Ground-state bootstrap of two coupled Kerr oscillators with one-photon driving

Bosonic modes a and b have, with no cut-off on the number of quanta,
  H = a†²a² − 2a†a − 2(a† + a) + 2b†²b² − b†b − 0.25a†b†ab − 0.25(a†b + b†a).
Bound its lowest eigenvalue E₀ on both sides.

Bounds, including derived ones, are rounded outwards (lower ones down, upper ones up). Widths and growth factors come from the printed numbers, and keep two significant digits.

Means are taken in a ground state, averaged over complex conjugation, so they are real. The equations of motion are
  [a, H] = 2a†a² − 0.25b†ab − 2a − 0.25b − 2
  [b, H] = −0.25a†ab + 4b†b² − 0.25a − b
Stationarity, ⟨[O, H]⟩ = 0, gives
  O = a: 2⟨a†a²⟩ − 0.25⟨b†ab⟩ − 2⟨a⟩ − 0.25⟨b⟩ − 2 = 0
  O = b: −0.25⟨a†ab⟩ + 4⟨b†b²⟩ − 0.25⟨a⟩ − ⟨b⟩ = 0
  O = a²: 4⟨a†a³⟩ − 0.5⟨b†a²b⟩ − 2⟨a²⟩ − 0.5⟨ab⟩ − 4⟨a⟩ = 0
  O = a†b: −2.25⟨a†b†a²⟩ + 4.25⟨b†²ab⟩ − 0.25⟨a†a⟩ + ⟨b†a⟩ + 0.25⟨b†b⟩ + 2⟨b⟩ = 0
  O = ab: 1.75⟨a†a²b⟩ + 3.75⟨b†ab²⟩ − 0.25⟨a²⟩ − 3.25⟨ab⟩ − 0.25⟨b²⟩ − 2⟨b⟩ = 0
No operator lowers the ground energy, so ⟨O†[H, O]⟩ ≥ 0:
  O = a: −2⟨a†²a²⟩ + 0.25⟨a†b†ab⟩ + 2⟨a†a⟩ + 0.25⟨b†a⟩ + 2⟨a⟩ ≥ 0
  O = a†: 2⟨a†²a²⟩ − 0.25⟨a†b†ab⟩ + 2⟨a†a⟩ − 0.25⟨b†a⟩ − 0.25⟨b†b⟩ − 2⟨a⟩ − 2 ≥ 0
  O = b: 0.25⟨a†b†ab⟩ − 4⟨b†²b²⟩ + 0.25⟨b†a⟩ + ⟨b†b⟩ ≥ 0
  O = b†: −0.25⟨a†b†ab⟩ + 4⟨b†²b²⟩ − 0.25⟨a†a⟩ − 0.25⟨b†a⟩ + 7⟨b†b⟩ − 1 ≥ 0
  O = a†a: 0.25⟨b†a⟩ + 2⟨a⟩ ≥ 0
  O = a†b: 2.25⟨a†²b†a²b⟩ − 4.25⟨a†b†²ab²⟩ + 0.25⟨a†b†a²⟩ + 3.5⟨a†b†ab⟩ − 0.25⟨b†²ab⟩ − 4.25⟨b†²b²⟩ − 2⟨b†ab⟩ + 0.25⟨b†a⟩ − ⟨b†b⟩ ≥ 0

For a short certificate, H equals −8.5 + v†Gv, where the positive pivots of G's Gaussian elimination show that it is a sum of squares:
  v = (b†b, a†a, b, a, b†, a†, 1), G = [2, −0.125, 0.2549, −0.1161, −0.2549, 0.1161, −1.587; −0.125, 1, −0.0877, 0.5013, 0.0877, −0.5013, −2.091; 0.2549, −0.0877, 0.11424, −0.1804, 0, −0.00561, 0.1534; −0.1161, 0.5013, −0.1804, 0.8115, 0.00561, 0, −2.025; −0.2549, 0.0877, 0, 0.00561, 0.05976, −0.0696, 0.1015; 0.1161, −0.5013, −0.00561, 0, −0.0696, 0.3705, 0.5263; −1.587, −2.091, 0.1534, −2.025, 0.1015, 0.5263, 8.06974], pivots ≈ 2.0, 0.99, 0.077, 0.34, 0.0025, 0.0033, 0.043
So E₀ ≥ −8.5.

By themselves, squares O†O with O above degree 2 add nothing, since their leading terms can't cancel. They count in the rows that impose both ⟨O†O⟩ ≥ 0 and ⟨O†[H, O]⟩ ≥ 0. The table has the least and greatest ⟨H⟩ that the constraints allow, for all O up to a degree, from exactly checked semidefinite duals. The width between them is relative to 1.81, the best upper bound's gain over the best coherent state, whose energy is about −6.431.

constraints | free moments | lower | upper | width | seconds
squares only | 37 | −8.2423 | none | — | 0.06
both, degree 2 | 51 | −8.2422 | −6.21 | 1.1 | 0.2
both, degree 3 | 120 | −8.2379834 | −8.23718 | 4.4×10⁻⁴ | 3
both, degree 4 | 228 | −8.23798132 | −8.23798131 | 5.5×10⁻⁹ | 38

A trial state with 30 oscillator states a mode gives E₀ ≤ −8.23798131. With constraints left out at degree 3, each bound's distance from the opposite end of the best interval, [−8.23798132, −8.23798131], grows by the factor in brackets:

restriction | lower | upper
O above degree 2 only annihilates | −8.2403 (×1100) | −7.58 (×820)
O above degree 2 has at most one creation operator | −8.2395 (×730) | −8.154 (×100)
no O above degree 2 mixes modes | −8.23893 (×450) | −8.11 (×160)
⟨O†[H, O]⟩ ≥ 0 only to degree 2, stationarity kept | −8.23848 (×240) | −8.197 (×51)
⟨O†O⟩ only to degree 2 | −8.2403 (×1100) | −8.08 (×200)

With ⟨H⟩ at most the trial state's energy, the constraints bound other means, beside uncertified values.

mean of | certified at degree 3 | an optimum with squares only
a†a | [2.19895, 2.19898] | 2.20
b†b | [0.99684, 0.99686] | 1.00
a†²a² | [3.44116, 3.44125] | 3.44
a† + a | [2.77444, 2.77449] | 2.77
a†² + a² | [2.93182, 2.93187] | 2.92
a†b + b†a | [1.30992, 1.30997] | 1.31
a†b† + ab | [1.10310, 1.10316] | 1.10
a†b†ab | [2.17101, 2.17105] | 2.17

The best coherent state, rounded to a = 1.4 and b = 0.7, gives E₀ ≤ −6.418. On the Fock states |1, 1⟩, |2, 1⟩, |2, 2⟩, |3, 1⟩, |4, 1⟩,
  H = [−3.25, −2√2, 0, 0, 0; −2√2, −3.5, 0, −2√3, 0; 0, 0, −1, −0.25√6, 0; 0, −2√3, −0.25√6, −1.75, −4; 0, 0, 0, −4, 2],
and the vector (0.61, 1, 0.07, 0.77, 0.31) gives E₀ ≤ −7.89. The ratio ⟨a†²a²⟩/⟨a†a⟩² is in [0.7116, 0.7117], so the number distribution is narrower than Poisson's. The variance of a + a† is in [0.6319, 0.6324], below the vacuum's 1. The covariance of a†a and b†b is negative, in [−0.02107, −0.02095].